Making a bootstrap see the offset charge of three capacitively coupled Josephson junctions

Superconducting islands 1, 2 and 3 and the ground, 0, are joined by the junctions 1–0, 2–3 and 3–0 (area 2). A junction of the default area, 1, has capacitance C and Josephson energy 0.25, in units of e²/2C. A further capacitance C joins each of 1–2 and 2–3. H = 4(n − g)ᵀc⁻¹(n − g) + V, where c is the capacitance matrix in units of C, nⱼ = −i ∂/∂φⱼ counts Cooper pairs, with no cut-off, the offset charges are g = (0.3, 0.5, 0.25), and
  V = −0.25 cos φ₁ − 0.5 cos φ₃ − 0.25 cos(φ₂ − φ₃).
Bound the ground energy E₀.

Bounds, including those on the charging energy, ε and the shift, are rounded outwards (lower ones down, upper ones up). Gaps and percentages come from the printed numbers.

Here c = [2, −1, 0; −1, 3, −2; 0, −2, 4], so the charging energy at g = 0 is (8n₁² + 8n₁n₂ + 4n₁n₃ + 8n₂² + 8n₂n₃ + 5n₃²)/3. With the offsets it is (3200n₁² + 3200n₁n₂ + 1600n₁n₃ + 3200n₂² + 3200n₂n₃ + 2000n₃² − 3920n₁ − 4960n₂ − 3080n₃ + 2213)/1200. With uⱼ = exp(iφⱼ), n − g has the same commutators as n, so squares alone can't prove more than the ground energy at g = 0. But charges are integers, which makes each of these products P nonnegative:
  n₁(n₁ − 1), n₂(n₂ − 1), n₃(n₃ − 1), (n₁ + n₂)(n₁ + n₂ − 1), (n₁ + n₃)(n₁ + n₃ − 1), (n₂ + n₃)(n₂ + n₃ − 1), (n₁ − n₃)(n₁ − n₃ − 1), (n₁ − n₂)(n₁ − n₂ + 1), (n₂ − n₃)(n₂ − n₃ − 1), (n₁ + n₂ + n₃ − 1)(n₁ + n₂ + n₃ − 2)

Subtracting
  0.7n₁(n₁ − 1) + 0.9n₂(n₂ − 1)
leaves the charging energy (2360n₁² + 3200n₁n₂ + 1600n₁n₃ + 2120n₂² + 3200n₂n₃ + 2000n₃² − 3080n₁ − 3880n₂ − 3080n₃ + 2213)/1200, which is at least 0.347 for all real n. Its offset can only raise the energy, so E₀ ≥ 0.347 + min ε, where ε is the local energy of any exp F under (59n₁² + 80n₁n₂ + 40n₁n₃ + 53n₂² + 80n₂n₃ + 50n₃²)/30 + V. Take
  F = 0.12 cos φ₁ + 0.24 cos φ₃ + 0.25 cos(φ₂ − φ₃)
  ∂₁F = −0.12 sin φ₁
  ∂₂F = −0.25 sin(φ₂ − φ₃)
  ∂₃F = −0.24 sin φ₃ + 0.25 sin(φ₂ − φ₃)
  ε = (−51671 − 8400 cos φ₁ − 12000 cos φ₂ − 60000 cos φ₃ + 8496 cos 2φ₁ + 11520 cos(φ₁ + φ₃) − 11520 cos(φ₁ − φ₃) − 35000 cos(φ₂ − φ₃) + 28800 cos 2φ₃ + 12000 cos(φ₁ + φ₂ − φ₃) − 12000 cos(φ₁ − φ₂ + φ₃) + 12000 cos(φ₂ − 2φ₃) + 14375 cos(2φ₂ − 2φ₃))/600000
A sum of squares proves ε ≥ −0.26, so E₀ ≥ 0.087. On the charge states (0, 0, 0), (0, 0, 1), (0, 1, −1), (0, 1, 0), (0, 1, 1), (1, 1, 0),
  H = [2213/1200, −0.25, −0.125, 0, 0, 0; −0.25, 1133/1200, 0, −0.125, 0, 0; −0.125, 0, 2333/1200, −0.25, 0, 0; 0, −0.125, −0.25, 0.3775, −0.25, −0.125; 0, 0, 0, −0.25, 2573/1200, 0; 0, 0, 0, −0.125, 0, 2933/1200],
and the vector (0.04, 0.2, 0.15, 1, 0.13, 0.06) gives E₀ ≤ 0.274.

Level L imposes ⟨O†O⟩ ≥ 0 on products of up to L of V's exponentials, or up to L − 1 and one charge, and ⟨O†PO⟩ ≥ 0 on products of up to L − 1. The duals are checked exactly. The gap is the distance to the best upper bound, relative to the shift E₀(g) − E₀(0) ≈ 0.362.

L | free moments | lower bound without P | with P | gap | seconds
1 | 30 | −0.19 | 0.12 | 0.39 | 0.05
2 | 238 | −0.1040 | 0.2572 | 0.0072 | 2

A trial state with all |nⱼ| ≤ 9 gives E₀ ≤ 0.2598. At g = 0, the last bound without P and a similar trial state put E₀(0) in [−0.1040, −0.1026], so the shift lies in [0.3598, 0.3638]. At level 2 the heaviest term with P is about 0.82 O†PO, with P = n₁(n₁ − 1) and O ≈ 1 − 0.1u₃ + 0.1u₃⁻¹ + 0.1u₂⁻¹u₃, rounded to tenths and without any smaller terms.

kept at level 2 (selected cases) | lower bound | part of the full gain
no P | −0.1040 | 0%
only ⟨P⟩ ≥ 0 | 0.2326 | 93.2%
only single islands' P | 0.2549 | 99.4%
only P = n₁(n₁ − 1) | 0.0727 | 48.9%
only P = n₂(n₂ − 1) | 0.1654 | 74.6%
only P = n₃(n₃ − 1) | −0.0516 | 14.5%
only P = (n₁ + n₂)(n₁ + n₂ − 1) | −0.0534 | 14.0%
only P = (n₁ + n₃)(n₁ + n₃ − 1) | −0.0040 | 27.7%
only P = (n₂ + n₃)(n₂ + n₃ − 1) | −0.0346 | 19.2%
only P = (n₁ + n₂ + n₃ − 1)(n₁ + n₂ + n₃ − 2) | −0.1014 | 0.7%
everything | 0.2572 | 100%

The last optimum without P has ⟨n⟩ = g, and its least ⟨P⟩ is ⟨n₂(n₂ − 1)⟩ = −0.24, which no integer charge allows.

As the first offset varies, with the products P shifted to follow it:

g₁ | E₀, from level 2 and a trial state
0 | [0.2587, 0.2645]
0.2 | [0.2156, 0.2186]
0.4 | [0.3463, 0.3491]
0.6 | [0.547, 0.559]
0.8 | [0.3829, 0.3885]